Handy–Bessis bounds for the asymmetric double well x⁶ − x⁵ − 0.25x³ + 0.1x²

A particle on the whole line has H = p² + V, with V = x⁶ − x⁵ − 0.25x³ + 0.1x² and ħ = 2m = 1. V has a local minimum of −0.163 at x ≈ 0.935; a local minimum of 0 at x = 0; a local maximum of 0.00178 at x ≈ 0.217. Bound the lowest level, E₀.

Bounds, including derived ones, are rounded outwards (lower ones down, upper ones up). Widths come from the printed numbers.

The lowest state has no node, so μₜ = ∫xᵗψ dx are the moments of a positive measure. For a test function h, (H − E)h = R with
  R = −h″ + (x⁶ − x⁵ − 0.25x³ + 0.1x² − E)h.
At E = E₀, ∫Rψ dx = 0. Taking h = xᵗ gives
  μₜ₊₆ − μₜ₊₅ − 0.25μₜ₊₃ + 0.1μₜ₊₂ − Eμₜ − t(t − 1)μₜ₋₂ = 0
With μ₀ = 1, in terms of E, μ₁, μ₂, μ₃, μ₄ and μ₅,
  μ₆ = E − 0.1μ₂ + 0.25μ₃ + μ₅
  μ₇ = E + Eμ₁ − 0.1μ₂ + 0.15μ₃ + 0.25μ₄ + μ₅
  μ₈ = 2 + E + Eμ₁ − 0.1μ₂ + Eμ₂ + 0.15μ₃ + 0.15μ₄ + 1.25μ₅
  μ₉ = (160 + 100E + 480μ₁ + 80Eμ₁ − 10μ₂ + 80Eμ₂ + 17μ₃ + 80Eμ₃ + 12μ₄ + 112μ₅)/80

Their Hankel matrix must be positive. For instance,
  μ₄μ₆ − μ₅² = Eμ₄ − 0.1μ₂μ₄ + 0.25μ₃μ₄ + μ₄μ₅ − μ₅² ≥ 0
Where that fails, some h has R > 0, which the integral above forbids at E₀. At E = 0.5,
  h = x⁴ − 2x³ − 9x² + 10x + 27
  h″ = 12x² − 12x − 18
  R = x¹⁰ − 3x⁹ − 7x⁸ + 18.75x⁷ + 17.6x⁶ − 24.95x⁵ − 3.9x⁴ − 4.75x³ − 4.8x² + 7x + 4.5
R is positive, with minimum 0.34 at x ≈ 0.965. As h > 0 too, the local energy E + R/h exceeds E, and E₀ > 0.5 (Barta).
At E = 1.4,
  h = x⁶ − x⁵ − 15x⁴ + 10x³ + 80x² − 30x − 117
  h″ = 30x⁴ − 20x³ − 180x² + 60x + 160
  R = x¹² − 2x¹¹ − 14x¹⁰ + 24.75x⁹ + 70.35x⁸ − 106.35x⁷ − 92.4x⁶ + 99.4x⁵ + 6.5x⁴ + 32.25x³ + 56.3x² − 18x + 3.8
R is positive, with minimum 1.4 at x ≈ −1.01. Here h changes sign at x ≈ −1.29 and 1.74. Kept only where h < 0, so that hR < 0, the test function is a trial state of energy below E, so E₀ < 1.4.
The table has the best bounds found as more moments are used, each with an exactly checked h. Diagonalization guides the search for E. The interval's width is relative to the first excitation energy, E₁ − E₀ ≈ 2.93.

moments up to | matrix size | E₀ | width | seconds
x⁶ | 4 | ≥ −0.2 | — | 0.01
x⁸ | 5 | ≥ −0.2 | — | 0.01
x¹⁰ | 6 | ≥ 0.67 | — | 0.02
x¹² | 7 | [0.85, 1.28] | 0.15 | 0.02
x¹⁴ | 8 | [0.86, 1.07] | 0.072 | 0.03
x¹⁶ | 9 | [0.93, 1.052] | 0.042 | 0.04
x²⁰ | 11 | [0.987, 1.0061] | 0.0065 | 0.05
x²⁴ | 13 | [1.0017, 1.0051] | 0.0012 | 0.08
x²⁸ | 15 | [1.00221, 1.00268] | 1.6×10⁻⁴ | 0.1
x³² | 17 | [1.002475, 1.002527] | 1.8×10⁻⁵ | 0.1
x⁴⁰ | 21 | [1.0025061, 1.00250766] | 5.3×10⁻⁷ | 0.3

Any positive factor may multiply both the measure and the test function, which changes the recursion. With moments up to x¹⁴, and factors scaled to the diagonalized state's size:

factor | E₀ | width
exp(−0.3x²) | [0.93, 1.11] | 0.061
exp(−0.6x²) | [0.94, 1.14] | 0.068
exp(−1.6x²) | [0.92, 1.11] | 0.065
exp(−0.1x⁴) | [0.970, 1.08] | 0.038
exp(−0.3x⁴) | ≤ 1.37 | —
exp(−0.8x⁴) | ≤ 1.24 | —

With the factor exp(−0.1x⁴),
  R = −h″ + 0.8x³h′ + (0.84x⁶ − x⁵ − 0.25x³ + 1.3x² − E)h
  0.84μₜ₊₆ − μₜ₊₅ − 0.25μₜ₊₃ + 0.1(8t + 13)μₜ₊₂ − Eμₜ − t(t − 1)μₜ₋₂ = 0
At E = 0.96,
  h = x⁸ − 7x⁶ − 3x⁵ + 32x⁴ − 7x³ − 121x² + 66x + 250
  h′ = 8x⁷ − 42x⁵ − 15x⁴ + 128x³ − 21x² − 242x + 66
  h″ = 56x⁶ − 210x⁴ − 60x³ + 384x² − 42x − 242
  R = 0.84x¹⁴ − x¹³ − 5.88x¹² + 4.23x¹¹ + 37.58x¹⁰ − 36.13x⁹ − 137.55x⁸ + 152.54x⁷ + 240.47x⁶ − 242.77x⁵ − 188.12x⁴ + 142.82x³ + 57.16x² − 21.36x + 2
R is positive, with minimum 0.44 at x ≈ 0.137. Also h > 0, so E₀ > 0.96.
At E = 1.1,
  h = x⁸ + 200x⁶ + 140x⁵ − 1800x⁴ + 600x³ + 8500x² − 4200x − 16860
  h′ = 8x⁷ + 1200x⁵ + 700x⁴ − 7200x³ + 1800x² + 17000x − 4200
  h″ = 56x⁶ + 6000x⁴ + 2800x³ − 21600x² + 3600x + 17000
  R = 0.84x¹⁴ − x¹³ + 168x¹² − 82.65x¹¹ − 1644.3x¹⁰ + 2254x⁹ + 7723.9x⁸ − 10836x⁷ − 18488.4x⁶ + 16801x⁵ + 21680x⁴ − 8065x³ − 9668x² + 1020x + 1546
R is positive, with minimum 28 at x ≈ 0.598. Here h changes sign at x ≈ −1.76 and 1.92, so E₀ < 1.1.

moments up to | E₀ with this factor | width | seconds
x⁶ | ≥ −0.1 | — | 0.02
x⁸ | [−0.1, 2.9] | 1.0 | 0.03
x¹⁰ | [0.82, 1.8] | 0.33 | 0.03
x¹² | [0.86, 1.09] | 0.078 | 0.03
x¹⁴ | [0.970, 1.08] | 0.038 | 0.03
x¹⁶ | [0.970, 1.013] | 0.015 | 0.04
x²⁰ | [1.0000, 1.0035] | 0.0012 | 0.05
x²⁴ | [1.00229, 1.00258] | 9.9×10⁻⁵ | 0.08
x²⁸ | [1.002485, 1.002515] | 1.0×10⁻⁵ | 0.1
x³² | [1.0025054, 1.0025078] | 8.2×10⁻⁷ | 0.2
x⁴⁰ | [1.00250720, 1.00250723] | 1.0×10⁻⁸ | 0.3

Perturbation theory about the oscillator 10.24x², whose lowest state is exp(−1.6x²), multiplies that state by 1 + h₁ + h₂ + …, with
  h₁ = (42000x + 750627x² + 44800x³ − 30000x⁴ + 30720x⁵ − 25600x⁶)/983040
Its partial sums, of the terms as rounded, compare with the best bounds on E₀ as follows.

order | energy term | sum | (sum − nearer bound)/(E₁ − E₀)
0 and 1 | ≈ 1.6728 | 1.6728 | 0.23
2 | ≈ −0.3252 | 1.3476 | 0.12
3 | ≈ −0.1337 | 1.2139 | 0.072
4 | ≈ −0.0711 | 1.1428 | 0.048
5 | ≈ −0.0438 | 1.0990 | 0.033
6 | ≈ −0.0316 | 1.0674 | 0.022

Let E* be the lowest level for V = x⁶ − x⁵ − 0.125x³ + 0.1x². With test functions exp(−0.1x⁴) h,
  R = −h″ + 0.8x³h′ + (0.84x⁶ − x⁵ − 0.125x³ + 1.3x² − E)h
  0.84μₜ₊₆ − μₜ₊₅ − 0.125μₜ₊₃ + 0.1(8t + 13)μₜ₊₂ − Eμₜ − t(t − 1)μₜ₋₂ = 0
  μ₆ = (200E − 260μ₂ + 25μ₃ + 200μ₅)/168
  μ₇ = (5000E + 4200Eμ₁ − 6500μ₂ − 8195μ₃ + 525μ₄ + 5000μ₅)/3528
  μ₈ = (176400 + 125000E + 105000Eμ₁ − 162500μ₂ + 88200Eμ₂ − 204875μ₃ − 242655μ₄ + 136025μ₅)/74088
At E = 0.8,
  h = x⁴ − x³ − 7x² + 5x + 17
  h′ = 4x³ − 3x² − 14x + 5
  h″ = 12x² − 6x − 14
  R = 0.84x¹⁰ − 1.84x⁹ − 4.88x⁸ + 11.075x⁷ + 13.905x⁶ − 19.825x⁵ − 21.725x⁴ + 9.175x³ + 15.7x² + 2x + 0.4
R is positive, with minimum 0.33 at x ≈ −0.0686. Also h > 0, so E* > 0.8.
At E = 1.14,
  h = x⁶ + 0.6x⁵ − 10x⁴ + 3x³ + 49x² − 22x − 94.5
  h′ = 6x⁵ + 3x⁴ − 40x³ + 9x² + 98x − 22
  h″ = 30x⁴ + 12x³ − 120x² + 18x + 98
  R = 0.84x¹² − 0.496x¹¹ − 9x¹⁰ + 12.395x⁹ + 44.185x⁸ − 63.05x⁷ − 103.895x⁶ + 98.791x⁵ + 126.25x⁴ − 49.8075x³ − 58.71x² + 7.08x + 9.73
R is positive, with minimum 0.32 at x ≈ 0.612. Here h changes sign at x ≈ −1.64 and 1.96, so E* < 1.14.
Moments up to x⁴⁰ put E* in [1.03227824, 1.03227826], and E* − E₀ in [0.02977101, 0.02977106].